Cutting a 12-site piece of the triangular lattice into fragments: lower bounds in the Hubbard model

The sites, with one orbital each, lie on a triangular grid:

           1   2
 3   4   5   6   7   8
   9          10  11
                    12

The 18 nearest-neighbour bonds are 1–2, 3–4–5–6–7–8, 10–11–12, 1–5, 1–6, 2–6, 2–7, 3–9, 4–9, 6–10, 7–10, 7–11 and 8–11. The Hamiltonian is H = −Σ tᵢⱼhᵢⱼ + U Σ nᵢ↑nᵢ↓, where hᵢⱼ = Σσ (c†ᵢσ cⱼσ + h.c.) hops along a bond. The hopping tᵢⱼ is 2 on 10–11, and 1 on the other bonds, with U = 3.

We bound E₀, the lowest energy of this finite lattice model with six electrons, using interacting pieces of at most six sites.

Bounds are rounded outwards (lower ones down, upper ones up, after a tiny safety margin that can shift even round values), unless marked “about”. Gaps and percentages come from the printed numbers.

From above, the best determinant found gives −14.151 and a Lanczos vector of spin 0 over 48,400 determinants gives E₀ ≤ −14.722, with a hopping energy of −16.1. For a lower bound, put xᵢ = nᵢ − 1 and qᵢ = xᵢ²/2. Since Σxᵢ = −6, the on-site terms equal 3Σqᵢ − 9, and any multiple μ(Σxᵢ + 6) can be subtracted. If H is cut into pieces, E₀ is at least the sum of their lowest eigenvalues, each taken over all electron numbers N and spins S (Anderson's bound).

Start with the bonds. Each term is shared equally among those of the 18 pieces that contain it. Here μ = −4.2, which leaves a constant of 16.2. Like pieces share a row.

piece | how many | N, S | energy ≥
−h₁₂ + q₁ + q₂ + 1.4(x₁ + x₂) | 3 | 1, 1/2 | −1.901
−h₁₆ + q₁ + 0.6q₆ + 1.4x₁ + 0.84x₆ | 6 | 1, 1/2 | −1.737
−h₃₄ + 1.5q₃ + q₄ + 2.1x₃ + 1.4x₄ | 2 | 0, 0 | −2.251
−h₃₉ + 1.5(q₃ + q₉) + 2.1(x₃ + x₉) | 1 | 0, 0 | −2.701
−h₆₇ + 0.6(q₆ + q₇) + 0.84(x₆ + x₇) | 1 | 2, 0 | −1.723
−h₇₈ + 0.6q₇ + 1.5q₈ + 0.84x₇ + 2.1x₈ | 1 | 1, 1/2 | −2.024
−h₇,₁₁ + 0.6q₇ + 0.75q₁₁ + 0.84x₇ + 1.05x₁₁ | 1 | 2, 0 | −1.699
−h₈,₁₁ + 1.5q₈ + 0.75q₁₁ + 2.1x₈ + 1.05x₁₁ | 1 | 1, 1/2 | −2.068
−2h₁₀,₁₁ + q₁₀ + 0.75q₁₁ + 1.4x₁₀ + 1.05x₁₁ | 1 | 2, 0 | −3.599
−h₁₁,₁₂ + 0.75q₁₁ + 3q₁₂ + 1.05x₁₁ + 4.2x₁₂ | 1 | 0, 0 | −3.376

So E₀ ≥ 16.2 − 3×1.901 − 6×1.737 − 2×2.251 − 2.701 − 1.723 − 2.024 − 1.699 − 2.068 − 3.599 − 3.376 = −21.617. The pieces' ground states disagree: ⟨q₁₁⟩ is 0.170 in {8, 11} but 0.500 in {11, 12} (the symmetry-averaged trial state has 0.241). Moving a little of a term to the piece where it contributes the higher energy raises the sum.

The next table tunes the shares, then adds a free-electron piece that spans the whole graph (its minimum is −Σ|one-electron levels|), and then lets overlapping pieces trade terms Sᵢ·Sⱼ, xᵢxⱼ and longer hops that cancel in the sum. Each entry has its own tuned μ. A piece that lies inside a larger one is dropped.

pieces | how many | sites in each | equal | tuned | free piece | trades | gap/hopping energy | seconds
bonds | 18 | 2 | −21.354 | −20.109 | −16.198 | −16.198 | 9.2% | 2.2
stars (a site and its neighbours) | 5 | 4–6 | −16.115 | −15.250 | −15.159 | −14.947 | 1.4% | 8.3
connected triples | 30 | 3 | −20.794 | −19.154 | −15.658 | −15.288 | 3.5% | 9.9
connected sets of four | 47 | 4 | −19.536 | −17.368 | −15.544 | −15.043 | 2.0% | 71

For the stars, the three steps remove 62%, 7% and 15% of the equal shares' gap. Without the free piece, the tuned bonds, connected triples and connected sets of four do worse than simply dropping U, which gives about −16.66.

Here is a whole certificate on the stars, with the shares from the column “free piece” rounded. Here μ = −2.05, which leaves a constant of 3.3. One piece is left with no terms. A piece's slack is its mean in the trial state less its bound.

piece | copies | N, S | energy ≥ | slack
−0.5h₁₂ − 0.46h₁₅ − 0.93h₁₆ − 0.79h₂₆ − 0.15h₂₇ − 0.71h₅₆ − 0.59h₆₇ − 0.39h₆,₁₀ + 0.02h₇,₁₀ + 3q₁ + 2.88q₂ + 1.98q₅ + 3.01q₆ + 0.28q₇ + 1.5x₁ + 1.35x₂ + 0.95x₅ + 1.96x₆ + 0.17x₇ + 0.02x₁₀ | 1 | 4, 0 | −3.478 | 0.111
−0.04h₂₆ − 0.34h₂₇ − 0.14h₆₇ − 0.28h₆,₁₀ − 0.42h₇₈ − 0.43h₇,₁₀ − 0.25h₇,₁₁ − 0.32h₈,₁₁ − 0.82h₁₀,₁₁ + 0.12q₂ − 0.01q₆ + 1.86q₇ + 1.55q₈ + 1.73q₁₀ + 1.25q₁₁ + 0.14x₂ − 0.01x₆ + 1.08x₇ + 1.11x₈ + 1.26x₁₀ + 0.74x₁₁ | 1 | 3, 1/2 | −2.848 | 0.085
−0.88(h₃₄ + h₄₉) − 1.06h₃₉ − 0.62h₄₅ + 3(q₃ + q₄ + q₉) + 1.02q₅ + 1.99(x₃ + x₉) + 1.71x₄ + 0.4x₅ | 1 | 2, 0 | −3.647 | 0.046
−0.16h₇₈ − 0.34h₇,₁₀ − 0.19h₇,₁₁ − 0.41h₈,₁₁ − 0.66h₁₀,₁₁ − 0.55h₁₁,₁₂ + 0.86q₇ + 1.45q₈ + 1.27q₁₀ + 1.75q₁₁ + 3q₁₂ + 0.25x₇ + 0.71x₈ + 0.68x₁₀ + 0.81x₁₁ + 1.69x₁₂ | 1 | 3, 1/2 | −1.869 | 0.074
−0.5h₁₂ − 0.54h₁₅ − 0.07h₁₆ − 0.17h₂₆ − 0.51h₂₇ − 0.12(h₃₄ + h₄₉) + 0.06h₃₉ − 0.38h₄₅ − 0.29h₅₆ − 0.27(h₆₇ + h₈,₁₁) − 0.33h₆,₁₀ − 0.42h₇₈ − 0.25h₇,₁₀ − 0.56h₇,₁₁ − 0.52h₁₀,₁₁ − 0.45h₁₁,₁₂ + 0.55(x₁ + x₇) + 0.56x₂ + 0.06(x₃ + x₉) + 0.34x₄ + 0.7x₅ + 0.1x₆ + 0.23x₈ + 0.09x₁₀ + 0.5x₁₁ + 0.36x₁₂ | 1 | free | −6.639 | 0.143

So E₀ ≥ 3.3 − 3.478 − 2.848 − 3.647 − 1.869 − 6.639 = −15.181. The slacks add up to 0.459, which is this certificate's gap, and 31% of that lies in the free piece. The best entry in the table of all the cuts gives −14.947 ≤ E₀ ≤ −14.722.